Bottom of the lowest band, from local energies, in a body-centred cubic lattice with space group I432

A particle in the infinite continuum has H = −∇² + V, where

V = 1.5 C₁ + 1.5 C₂
C₁ = cos 2x + cos 2y + cos 2z
C₂ = sin 3x sin 2y sin z − sin 3x sin y sin 2z + cyclic

Lengths are in units of a/2π and energies of (2πħ/a)²/2m, for a cube of side a. Reciprocal vectors G = (h, j, l) have integer entries with h + j + l even, and |G|² = h² + j² + l². Bound the least energy E₀, which is measured from V's mean. “+ cyclic” adds the two images, under x → y → z → x, of all the terms before it in its sum.

Bounds are rounded outwards (lower ones down, upper ones up). Percentages come from the printed numbers.

Term by term V ≥ −(1.5×3 + 1.5×6) = −13.5, and subdividing the cell proves V ≥ v = −5.79. To improve on E₀ ≥ −5.79, write H = (∇ + ∇S)†·(∇ + ∇S) + ε, with S real and periodic. Here ε = V + ∇²S − |∇S|² is the local energy of exp(−S). The first term is nonnegative and annihilates exp(−S), so min ε ≤ E₀ ≤ max ε (Barta).

Build S from C₁. Each symmetrized wave C below has −∇²C = tC, so its coefficient in ∇Cᵢ·∇Cⱼ is that in CᵢCⱼ times (tᵢ + tⱼ − t)/2.

wave | t | size at most
C₁ | 4 | 3
C₂ | 14 | 6
C₃ = cos(2x + 2y) + cos(2x − 2y) + cyclic | 8 | 6
C₄ = cos 4x + cos 4y + cos 4z | 16 | 3

C₁² = 3/2 + C₃ + (1/2) C₄, so |∇C₁|² = 6 − 2 C₄

For S = s₁C₁, ε has mean −6 s₁², and its terms include C₁ times 1.5 − 4 s₁ and C₂ times 1.5.

The coefficient 0.375 would make ∇²S cancel those terms of V. Tuned for a term-by-term estimate, S = 0.37 C₁ gives
ε = −0.8214 + 0.02 C₁ + 1.5 C₂ + 0.2738 C₄.
The waves add up to at most 9.8814 in size, so E₀ ≥ −10.703, which is no better than v.

Tuned for the true minimum, S = 0.22 C₁ gives
ε = −0.2904 + 0.62 C₁ + 1.5 C₂ + 0.0968 C₄.
Subdivision proves −5.287 ≤ ε ≤ 3.81 everywhere.

Since min ε is concave in S, it can be maximized numerically, and then proved by subdivision. The listed waves join S in order of their terms' sizes in the last ε above. The shortfall is measured from the upper end of −0.9369 ≤ E₀ ≤ −0.9368, which Ritz's method and a Schur complement give in 526 fully symmetric functions (the ground state is positive, so it has that symmetry).

waves in S | rounded coefficient of C₁ | E₀ ≥ | relative shortfall | time
C₁ | 0.22 | −5.287 | 464% | 51 ms
+ C₂, C₄ | 0.28 | −1.577 | 68% | 0.6 s
+ C₃ | 0.29 | −1.575 | 68% (little gain) | 0.6 s
+ 4 more from the previous row's ε | 0.35 | −1.297 | 38% | 0.7 s

Second-order perturbation theory gives −1.5²×(3/2)/4 − 1.5²×(3/4)/14 ≈ −0.9643, which is provably too low, by about 2.9% of |E₀|.

Scale V by λ, and compare the first row's bound and relative shortfall with those of the Schur complement on the 9 functions of least t, which lowers λV among the rest to a floor proved afresh for each λ. Barta's bounds use the unrounded coefficients.

λ | E₀ at most | floor of λV | rounded coefficient in S | Barta | Schur
0.25 | −0.0607624 | −1.45 | 0.13 | −1.1691 (1824%) | −0.0607662 (0.0063%)
1 | −0.9368 | −5.79 | 0.22 | −5.287 (464%) | −0.9404 (0.38%)
4 | −9.65 | −23.2 | 0.26 | −22.54 (134%) | −10.86 (13%)
16 | −58.6 | −92.6 | 0.30 | −91.9 (57%) | −87.2 (49%)

The Schur bound is the higher at each of these depths.